Casimir bounds for Cr₉ as a wheel of 8 with spokes to alternate sites

All 9 sites are Cr³⁺ (s = 3/2). H = Σ J Sᵢ·Sⱼ over 12 bonds (model values, cm⁻¹):
J = 12 on 1–2, 1–8, 2–3, 3–4, 4–5, 5–6, 6–7, 7–8
J = 10 on 1–9, 3–9, 5–9, 7–9
Bound E₀, the lowest of its 262,144 energies, by splitting H into solvable pieces.

Bounds are rounded outwards (lower ones down, upper ones up). Gaps, the slack and its shares come from the printed numbers.

If H is a sum of pieces, E₀ is at least the sum of their lowest eigenvalues. S(A) sums the spins on the sites A, so S(A)² = Σ s(s+1) + 2Σ Sᵢ·Sⱼ. Two such spins of sizes a and b, coupled to c (written a ⊗ b → c), have S(A)·S(B) = [c(c+1) − a(a+1) − b(b+1)]/2. Images are under the 8 symmetries generated by (2 8)(3 7)(4 6) and (1 3)(4 8)(5 7).

Minimizing each bond, E₀ ≥ −8×12×(3/2)×(3/2 + 1) − 4×10×(3/2)×(3/2 + 1) = −510. That would need S₉·S(1,3,5,7) = −4×3.75 = −15, below its minimum −10.5.

A star is a site with some of its neighbours. A linear program shares the couplings among stars:
  10 S₁·S(2,8,9) ≥ −10×(3/2)×(9/2 + 1) = −82.5; likewise S₃·S(2,4,9), S₅·S(4,6,9) and S₇·S(6,8,9)
  2 S₁·S(2,8) ≥ −2×(3/2)×(3 + 1) = −12; likewise S₃·S(2,4), S₅·S(4,6) and S₇·S(6,8)
Pairs in several pieces get their full J: 10 + 2 = 12 on 1–2 (and pairs equivalent by symmetry). So E₀ ≥ −4×82.5 − 4×12 = −378. Bicliques such as S(1,3)·S(2,9) gain nothing.

Any state's mean energy bounds E₀ from above. A collinear state with 2, 4, 6, 8, 9 down satisfies every bond and gives −8×27 − 4×22.5 = −306. In a coupled state Sᵢ acts as gᵢS(A) (projection theorem), with g = 1 at first. Joining A to B adds the energy K times the product S(A)·S(B), where K = Σ J gᵢgⱼ over the bonds between them:
  Align S(1,7) to 3: g = 1/2.
  Align S(4,6,9) to 9/2: g = 1/3.
  S(4,6,9) with S₅, 9/2 ⊗ 3/2 → 3: product (12 − 24.75 − 3.75)/2 = −8.25, K = 2×12×(1/3) + 10×(1/3) = 34/3, energy −93.5; g scales by (24.75 − 8.25)/12 = 11/8 and −3/8.
  S₂ with S(4,5,6,9), 3/2 ⊗ 3 → 9/2: product (24.75 − 3.75 − 12)/2 = 4.5, K = 0, energy 0; g scales by (3.75 + 4.5)/24.75 = 1/3 and 2/3.
  S(2,4,5,6,9) with S₃, 9/2 ⊗ 3/2 → 3: product (12 − 24.75 − 3.75)/2 = −8.25, K = 12×(1/3) + 12×(11/36) + 10×(11/36) = 193/18, energy −2123/24; g scales by (24.75 − 8.25)/12 = 11/8 and −3/8.
  S(2…6,9) with S₈, 3 ⊗ 3/2 → 9/2: product (24.75 − 12 − 3.75)/2 = 4.5, K = 0, energy 0; g scales by (12 + 4.5)/24.75 = 2/3 and 1/3.
  S(1,7) with S(2…6,8,9), 3 ⊗ 9/2 → 3/2: product (3.75 − 12 − 24.75)/2 = −16.5, K = 12×(11/36)×(1/2) + 2×12×(1/3)×(1/2) + 2×10×(121/432)×(1/2) + 12×(121/432)×(1/2) = 557/54, energy −6127/36.
So E₀ ≤ −93.5 − 2123/24 − 6127/36 = −25355/72, with S = 3/2.

method | certified E₀ | relative gap to −364.94
12 bonds | ≥ −510.00 | 40%
+ 31 stars | ≥ −378.00 | 3.6%
+ 4 bicliques | ≥ −378.00 | 3.6%
+ mixtures of S(A)², S(B)², S(A)·S(B) (0.1 s) | ≥ −378.00 | 3.6%
SDP, ⟨O†O⟩ ≥ 0 for O linear in the spins (8 moments, <0.1 s) | ≥ −510.01 | 40%
SDP, O quadratic (113 moments, 0.1 s) | ≥ −366.02 | 0.30%
collinear | ≤ −306.00 | 16%
coupled | ≤ −352.15 | 3.5%
matrix-product state (80 multiplets kept, S = 3/2, 1 s) | ≤ −364.94 | 0

Uncertified ⟨Sᵢ·Sⱼ⟩, averaged over images, in the matrix-product state (coupled state in brackets): −2.76 (−2.64) on 1–2, −2.50 (−2.47) on 1–9. The last split's slack, −364.94 + 378 = 13.06, divides among its pieces by how far their means in that state (from unrounded correlations) exceed their minima:
piece | mean | minimum | share with images
10 S₁·S(2,8,9) | −80.2 | −82.5 | 70%
2 S₁·S(2,8) | −11.04 | −12 | 29%
Rounding makes the shares total 99%.